Ground-state bootstrap of a soft mode with two components

On the whole of ℝ², with ħ = 1, H = ½(p_x² + p_y²) + V and
  V = −3(x² + y²) + 0.5(x² + y²)² + 0.5x²y² + 0.1(x² + y²)³ − 0.5x² − 0.5xy.
Bound the ground energy E₀ on both sides.

Bounds, including derived ones, are rounded outwards (lower ones down, upper ones up). Widths and growth factors come from the printed numbers, and keep two significant digits.

Expanded, V = 0.1x⁶ + 0.3x⁴y² + 0.3x²y⁴ + 0.1y⁶ + 0.5x⁴ + 1.5x²y² + 0.5y⁴ − 3.5x² − 0.5xy − 3y². The ground state is invariant under (x, y) → (−x, −y). The partial derivatives of V are
  V_x = 0.6x⁵ + 1.2x³y² + 0.6xy⁴ + 2x³ + 3xy² − 7x − 0.5y
  V_y = 0.6x⁴y + 1.2x²y³ + 0.6y⁵ + 3x²y + 2y³ − 0.5x − 6y
Stationarity, ⟨[H, O]⟩ = 0, gives
  O = xp_x: ⟨p_x²⟩ = 0.6⟨x⁶⟩ + 1.2⟨x⁴y²⟩ + 0.6⟨x²y⁴⟩ + 2⟨x⁴⟩ + 3⟨x²y²⟩ − 7⟨x²⟩ − 0.5⟨xy⟩
  O = yp_y: ⟨p_y²⟩ = 0.6⟨x⁴y²⟩ + 1.2⟨x²y⁴⟩ + 0.6⟨y⁶⟩ + 3⟨x²y²⟩ + 2⟨y⁴⟩ − 0.5⟨xy⟩ − 6⟨y²⟩
  O = xp_y − yp_x: ⟨x³y⟩ − ⟨xy³⟩ − 0.5⟨x²⟩ + ⟨xy⟩ + 0.5⟨y²⟩ = 0
So E₀ = ⟨ε⟩, with ε = 0.4x⁶ + 1.2x⁴y² + 1.2x²y⁴ + 0.4y⁶ + 1.5x⁴ + 4.5x²y² + 1.5y⁴ − 7x² − xy − 6y².

Every state has ⟨O†O⟩ ≥ 0, and the ground state also has ⟨O†[H, O]⟩ ≥ 0, as O cannot lower its energy. For O = ∂_x + W, with a polynomial W, these are ⟨P⟩ ≥ 0 and ⟨N⟩ ≥ 0, where
  P = xV_x + W² − W_x, N = ½V_xx − 2WV_x + 0.5|∇W|², and likewise in the other variables.

From below:
  O = ∂_x − 0.3x − 0.4y + 0.4x³ + 0.3xy² + 0.1y³: P₁ = 0.76x⁶ + 1.44x⁴y² + 0.08x³y³ + 0.69x²y⁴ + 0.06xy⁵ + 0.01y⁶ + 1.76x⁴ − 0.32x³y + 2.82x²y² − 0.3xy³ − 0.08y⁴ − 8.11x² − 0.26xy − 0.14y² + 0.3
  O = ∂_y − 0.2x + 0.1y + 0.6x²y − 0.1xy² + 0.3y³: P₂ = 0.96x⁴y² − 0.12x³y³ + 1.57x²y⁴ − 0.06xy⁵ + 0.69y⁶ − 0.24x³y + 3.16x²y² − 0.14xy³ + 2.06y⁴ − 0.56x² − 0.34xy − 6.89y² − 0.1
  ε − 0.5P₁ − 0.5P₂ = 0.02x⁶ + 0.02x³y³ + 0.07x²y⁴ + 0.05y⁶ + 0.62x⁴ + 0.28x³y + 1.51x²y² + 0.22xy³ + 0.51y⁴ − 2.665x² − 0.7xy − 2.485y² − 0.1
This equals −2.85 + Σ vᵀGv, where the positive pivots of G's Gaussian elimination show that it is a sum of squares:
  v = (y², xy, x², 1), G = [0.672, 0.139, 0.67, −1.3275; 0.139, 0.172, 0.149, −0.339; 0.67, 0.149, 0.69, −1.3675; −1.3275, −0.339, −1.3675, 2.75], pivots ≈ 0.67, 0.14, 0.021, 0.026
  v = (y³, xy², x³, y, x), G = [0.05, 0, 0.01, −0.081, −0.005; 0, 0.07, 0, −0.024, −0.001; 0.01, 0, 0.02, −0.009, −0.035; −0.081, −0.024, −0.009, 0.17, −0.011; −0.005, −0.001, −0.035, −0.011, 0.07], pivots ≈ 0.050, 0.070, 0.018, 0.028, 0.0040
Hence E₀ ≥ −2.85.

Give weight 1 to x and y and weight 3 to each momentum. Both conditions, for all O up to a total weight, and stationarity, for products of two such O, form a semidefinite program in the moments. Its least and greatest ⟨H⟩ bound E₀, and its duals are checked exactly. The width between the bounds is relative to the zero-point energy, E₀ − min V ≈ 2.49.

constraints | free moments | lower | upper | width | seconds
⟨V⟩ with position moments only | 15 | −4.3047 | none | — | 0.02
weight 3, without ⟨O†[H, O]⟩ ≥ 0 | 14 | −2.71 | none | — | 0.03
weight 3 (12 operators) | 19 | −2.71 | −0.79 | 0.77 | 0.06
weight 4 (21 operators) | 34 | −1.94 | −1.08 | 0.35 | 0.1
weight 5 (33 operators) | 52 | −1.832 | −1.58 | 0.10 | 0.3
weight 6 (51 operators) | 70 | −1.81137 | −1.69 | 0.049 | 1
weight 7 (75 operators) | 97 | −1.8112088 | −1.81108 | 5.2×10⁻⁵ | 4
weight 8 (105 operators) | 130 | −1.81120321 | −1.81120251 | 2.8×10⁻⁷ | 17

Trial states give E₀ ≤ −1.56 (Hartree product) and E₀ ≤ −1.81120309 (44 oscillator states a variable). The bootstrap's upper bound passes the first at weight 5.

With constraints left out at weight 7, each bound's distance from the opposite end of the best interval, [−1.81120321, −1.81120309], grows by the factor in brackets:

restriction | lower | upper
no product of two momenta | −1.811254 (×8.9) | −1.68 (×1100)
⟨O†O⟩ only without momenta | −1.81189 (×120) | −1.796 (×120)
⟨O†O⟩ only to weight 6 | −1.811255 (×9.1) | −1.8017 (×77)
no O of weight 7 acts on x | −1.81132 (×20) | −1.717 (×760)
no O of weight 7 acts on y | −1.811274 (×12) | −1.730 (×660)

The same constraints bound other means. The further columns are uncertified.

mean of | certified at weight 7 | a loose optimum at weight 3, without ⟨O†[H, O]⟩ ≥ 0 | Hartree product state
x² | [1.03408, 1.03423] | 1.18 | 1.11
y² | [0.54188, 0.54195] | 0.74 | 0.35
xy | [0.17761, 0.17769] | 0.30 | 0 within 10⁻⁴
x⁴ | [1.85502, 1.85536] | 2.15 | 1.97
p_x² | [0.92002, 0.92041] | 0.70 | 0.97

The covariance of x and y is in [0.17761, 0.17769], so they are correlated. The variance of y is at least 0.541, so the dipole sum rule makes its polarizability at least 4 × 0.541² ≥ 1.170. The harmonic approximation min V + ½Σω, with min V ≈ −4.305 and ω ≈ 1.72, 4.45, gives −1.22, which is provably too high.